The Sc–F midpoint density in ScF from density matrices under an energy cap

ScF has a bond of 1.79 Å, with z pointing from Sc to F. Ĥ is the Coulomb Hamiltonian of 8 electrons (22 more are frozen) in 9 orbitals: 8σ² 3π⁴ 9σ² of Hartree–Fock (RHF) in def2-TZVP, and the 5 virtual combinations closest to the MINAO space. Its rounded integrals define a finite-basis problem, not the continuum one. Energies are in mEh, with totals counted from E(RHF) = −859.279 Eh. The Fock levels are 8σ −640 (92% on F), 3π −621 (95% on F), 9σ −241 (99% on Sc), 1δ 80 (100% on Sc), 4π 121 (95% on Sc) and 10σ 179 (89% on Sc). Percentages are uncertified weights of orbitals on atoms and, below, of vectors in excitations i → a of the RHF determinant (only the largest are listed).

ψ is the lowest of 1380 ¹A₁ states (in C₂v), and A is the Sc–F midpoint density, the density of all electrons halfway between those nuclei (in a₀⁻³). Operators are projected on these states. Enclose ⟨A⟩ in ψ by semidefinite programs over the 498 elements of the one- and two-electron density matrices, given the electron number N, the spin S and an upper bound U on the energy. Bounds are rounded outwards. Widths are taken from the printed bounds; other table entries, intermediate steps and diagnostics use unrounded values.

The one-electron matrix of A has the rounded eigenvalues 0 (×8), 0.0654, and the frozen electrons add 0.0876. Filling the unrounded ones from either end with 4 pairs gives A₋ = 0.087 ≤ A ≤ A₊ = 0.219. Shell by shell, RHF gives 0.08757 (frozen electrons) + 2×0.02791 (8σ) + 2×0.00253 (9σ) ≈ 0.1484. Every state has ⟨O†O⟩ ≥ 0 for O ~ aa (D), a†a† (Q) and a†a (G), and ⟨O†O + OO†⟩ ≥ 0 for aaa (T1) and a†aa (T2). For O ~ a†a that keep its spin and spatial symmetry, the eigenstate ψ also obeys 8 Brillouin equations ⟨[Ĥ, O]⟩ = 0 (B) and, being the lowest, stability, ⟨[O†, [Ĥ, O]]⟩ ≥ 0 (St). So ⟨A⟩ lies between the extremes of A over all density matrices that pass these tests and have ⟨Ĥ⟩ ≤ U; no gap is needed. With U = −18.97, from full CI, verified dual solutions give these intervals, whose widths are in units of 0.00198, the distance from RHF's 0.14844 to the uncertified true 0.15042:
conditions | largest block | seconds | energy ≥ | ⟨A⟩ | width
D and occupations ≤ 2 | 17 | 0.21 | −2613 | [0.087, 0.219] | 67
DQ | 17 | 0.52 | −52 | [0.130, 0.177] | 24
DQG | 25 | 1.2 | −19.35 | [0.1479, 0.1531] | 2.6
DQG + B | 25 | 0.96 | −19.35 | [0.1496, 0.1514] | 0.91
DQG + T1 + T2 | 196 | 29 | −19.032 | [0.1493, 0.1515] | 1.1
DQG + T1 + T2 + B | 196 | 29 | −19.032 | [0.15009, 0.15076] | 0.34

B removes 65% of the DQG width. It cannot raise the energy bound, since the relaxed set is closed under orbital rotations. T1 and T2 take the distance from that bound to U from 0.38 to 0.062, for which a square-root law predicts a width of 0.0052×√(0.062/0.38) ≈ 0.0021; it is 0.0022. Keeping occupations between 0 and 2, DQG + B gives [0.1455, 0.1544] without D, [0.145, 0.157] without Q and [0.139, 0.168] without G.

On states of this N and S, with the squares O†O sorted by O's spin, the DQG certificates read, with rounded multipliers, A − 0.1479 ⪰ 0.00346(U − Ĥ) + squares, whose mean in ψ includes 56% from singlet G, 12% from singlet D and 11% from triplet G; and 0.1531 − A ⪰ 0.00345(U − Ĥ) + squares, whose mean in ψ includes 58% from singlet G, 12% from singlet D and 10% from triplet G. DQG's extreme one-electron density matrices (uncertified) differ most in:
element | of A | at the minimum | in ψ | at the maximum
8σ–10σ | 0.0312 | −0.003 | 0.029 | 0.062
9σ–10σ | 0.0094 | −0.018 | 0.006 | 0.034
3π–4π | 0 | 0.051 | 0.042 | 0.034
10σ | 0.0349 | 0.013 | 0.015 | 0.019
The minimum has |⟨[Ĥ, O]⟩| = 36 for the rotation of 8σ into 10σ, and a violated doublet T2 condition, led by a†(10σ) a(10σ) a(9σ). The maximum has |⟨[Ĥ, O]⟩| = 36 for the rotation of 8σ into 10σ, and a violated doublet T2 condition, led by a†(10σ) a(10σ) a(9σ).

Looser caps give these intervals, beside the extremes over genuine states under the same cap:
cap U | all ¹A₁ states (uncertified) | DQG | DQG + B | DQG + B + St
none | – | [0.087, 0.219] | [0.087, 0.219] | [0.087, 0.219]
0 (RHF) | [0.132, 0.168] | [0.132, 0.169] | [0.143, 0.158] | [0.143, 0.158]
−17.0 (CISD) | [0.145, 0.156] | [0.144, 0.157] | [0.1483, 0.1527] | [0.1483, 0.1527]
−18.97 (full CI) | [0.14997, 0.15088] | [0.1479, 0.1531] | [0.1496, 0.1514] | [0.1496, 0.1514]

Under the RHF and CISD caps, DQG + B gives a narrower interval than perfect knowledge of which density matrices belong to states would. The RHF value, 0.148443, is first excluded by DQG + B, and DQG + T1 + T2 + B proves that correlation in this space raises ⟨A⟩ by 0.00164 to 0.00232 a₀⁻³.